A sum of squares for two coupled anharmonic coordinates

(a) A particle in two dimensions has H = −∇² + V with V = 4y⁴ + 2xy² + x²/2 (ħ²/2m = 1). E₀ is its lowest energy. Enclose E₀ between a sum of squares and a Gaussian.
(b) As in (a), with V = 4y⁴ + 2xy² + 9x².

Bounds are rounded outwards (lower ones down, upper ones up). Gaps and percentages come from the rounded numbers as printed.

(a) For any real vector field W, H = ΣAᵢ†Aᵢ + U with Aᵢ = ∂ᵢ + Wᵢ and U = V + div W − |W|². So E₀ ≥ min U.

W = (2x/5, 2y/5) has div W = 4/5 and |W|² = 4x²/25 + 4y²/25, so
  U = 4y⁴ + 2xy² + 17x²/50 − 4y²/25 + 4/5
    = 4(y² + x/4 − 1/50)² + (9/100)(x + 2/9)² + 4466/5625
and E₀ ≥ 4466/5625 > 0.79.

W = (x/3, y) has div W = 4/3 and |W|² = x²/9 + y², so
  U = 4y⁴ + 2xy² + 7x²/18 − y² + 4/3
    = 4(y² + x/4 − 1/8)² + (5/36)(x + 9/10)² + 139/120
and E₀ ≥ 139/120 > 1.15.

W = (x/2 + 1/4, y) has div W = 3/2 and |W|² = x²/4 + y² + x/4 + 1/16, so
  U = 4y⁴ + 2xy² + x²/4 − y² − x/4 + 23/16
    = 4(y² + x/4 − 1/8)² + 11/8
and E₀ ≥ 11/8 > 1.37.

W = (4y²/3 + 2x/3, 4y/3) has div W = 2 and |W|² = 16y⁴/9 + 16xy²/9 + 4x²/9 + 16y²/9, so
  U = 20y⁴/9 + 2xy²/9 + x²/18 − 16y²/9 + 2
    = (20/9)(y² + x/20 − 2/5)² + (1/20)(x + 8/9)² + 130/81
and E₀ ≥ 130/81 > 1.60.

Upper bound. Let ψ² be Gaussian with variances (α, β) and mean (x₀, 0), so that its kinetic energy is 1/(4α) + 1/(4β). Here ⟨V⟩ = 12β² + 2x₀β + x₀²/2 + α/2. With α = 1, β = 1/4 and x₀ = −1/2, E₀ ≤ (1/4 + 1) + (3/4 − 1/4 + 5/8) = 19/8 < 2.38.

So 1.60 ≤ E₀ ≤ 2.38, a gap of 35% of the zero-point energy. Numerically (uncertified) E₀ ≈ 2.251. On the same scale the lower bounds 0.79, 1.15, 1.37 and 1.60 miss it by 65%, 49%, 39% and 29%, and the upper by 5.7%.

(b) W = (2x, 2y) has div W = 4 and |W|² = 4x² + 4y², so
  U = 4y⁴ + 2xy² + 5x² − 4y² + 4
    = 4(y² + x/4 − 1/2)² + (19/4)(x + 2/19)² + 56/19
and E₀ ≥ 56/19 > 2.94.

W = (11x/4, 3y/2) has div W = 17/4 and |W|² = 121x²/16 + 9y²/4, so
  U = 4y⁴ + 2xy² + 23x²/16 − 9y²/4 + 17/4
    = 4(y² + x/4 − 19/64)² + (19/16)(x + 1/4)² + y²/8 + 3915/1024
and E₀ ≥ 3915/1024 > 3.82.

W = (35x/12 + 1/12, 3y/2) has div W = 53/12 and |W|² = 1225x²/144 + 9y²/4 + 35x/72 + 1/144, so
  U = 4y⁴ + 2xy² + 71x²/144 − 9y²/4 − 35x/72 + 635/144
    = 4(y² + x/4 − 7/24)² + (35/144)(x + 1/5)² + y²/12 + 2923/720
and E₀ ≥ 2923/720 > 4.05.

W = (y²/3 + 3x, 5y/3) has div W = 14/3 and |W|² = y⁴/9 + 2xy² + 9x² + 25y²/9, so
  U = 35y⁴/9 − 25y²/9 + 14/3
    = (35/9)(y² − 5/14)² + 1051/252
and E₀ ≥ 1051/252 > 4.17.

Upper bound. Here ⟨V⟩ = 12β² + 2x₀β + 9x₀² + 9α. With α = 1/6, β = 1/4 and x₀ = 0, E₀ ≤ (3/2 + 1) + (3/4 + 3/2) = 19/4 = 4.75.

So 4.17 ≤ E₀ ≤ 4.75, a gap of 12% of the zero-point energy. Numerically (uncertified) E₀ ≈ 4.674. On the same scale the lower bounds 2.94, 3.82, 4.05 and 4.17 miss it by 37%, 18%, 13% and 11%, and the upper by 1.6%.